Testing whether energies add for a quadratic-plus-quartic potential in three dimensions

A particle in three dimensions has H = −∇² + V with V = r⁴/2 + 4r² (ħ²/2m = 1). E₀ is its lowest energy. The ground state has no node, so work among radial states. Here ∇²ψ = ψ″ + 2ψ′/r, with weight r². Let e₁ and e₂ be the corresponding energies with V replaced by V₁ = r⁴/2 and by V₂ = 4r². Prove or refute the claim E₀ ≥ e₁ + e₂.

Bounds are rounded outwards (lower ones down, upper ones up). Percentages and bounds on e₁ + e₂ come from the rounded numbers as printed.

Adding the two Hamiltonians counts the kinetic energy twice, so the claim is not automatic. For real W(r), integrating ‖ψ′ + Wψ‖² by parts gives H = A†A + U, with A = d/dr + W and U = V + div W − W², where div W = W′ + 2W/r (it is enough to treat ψ that vanish near r = 0). As A†A ≥ 0, H ≥ inf U, and a number lies under U if the difference can be written with no negative term.

For V₁. With W = ar, U = r⁴/2 − a²r² + 3a, and inf U is largest near a = 1.15. For W = r,
  div W = 3 and W² = r²
  U = r⁴/2 − r² + 3
  U − 5/2 = r⁴/2 − r² + 1/2 = (1/2)(r² − 1)² ≥ 0
so e₁ ≥ 5/2 = 2.5.

For V₂. With W = ar, U = (4 − a²)r² + 3a, and inf U is largest near a = 2.00. For W = 2r,
  div W = 6 and W² = 4r²
  U = 6
so e₂ ≥ 6.

For V. The state ψ = e^(−ar²/2) has ⟨rⁿ⁺²⟩/⟨rⁿ⟩ = (n + 3)/(2a), and kinetic energy 3a/2. So ⟨H⟩ = 3a/2 + 15/(8a²) + 6/a, which has a minimum near a = 2.26, and a = 2 gives E₀ ≤ 3 + 15/32 + 3 = 207/32 < 6.47.

So E₀ ≤ 6.47 < 8.50 ≤ e₁ + e₂, and the claim is false. Numerically (uncertified) e₁ ≈ 3.016, e₂ ≈ 6.000 and E₀ ≈ 6.408, so the sum is off by 41% of the zero-point energy.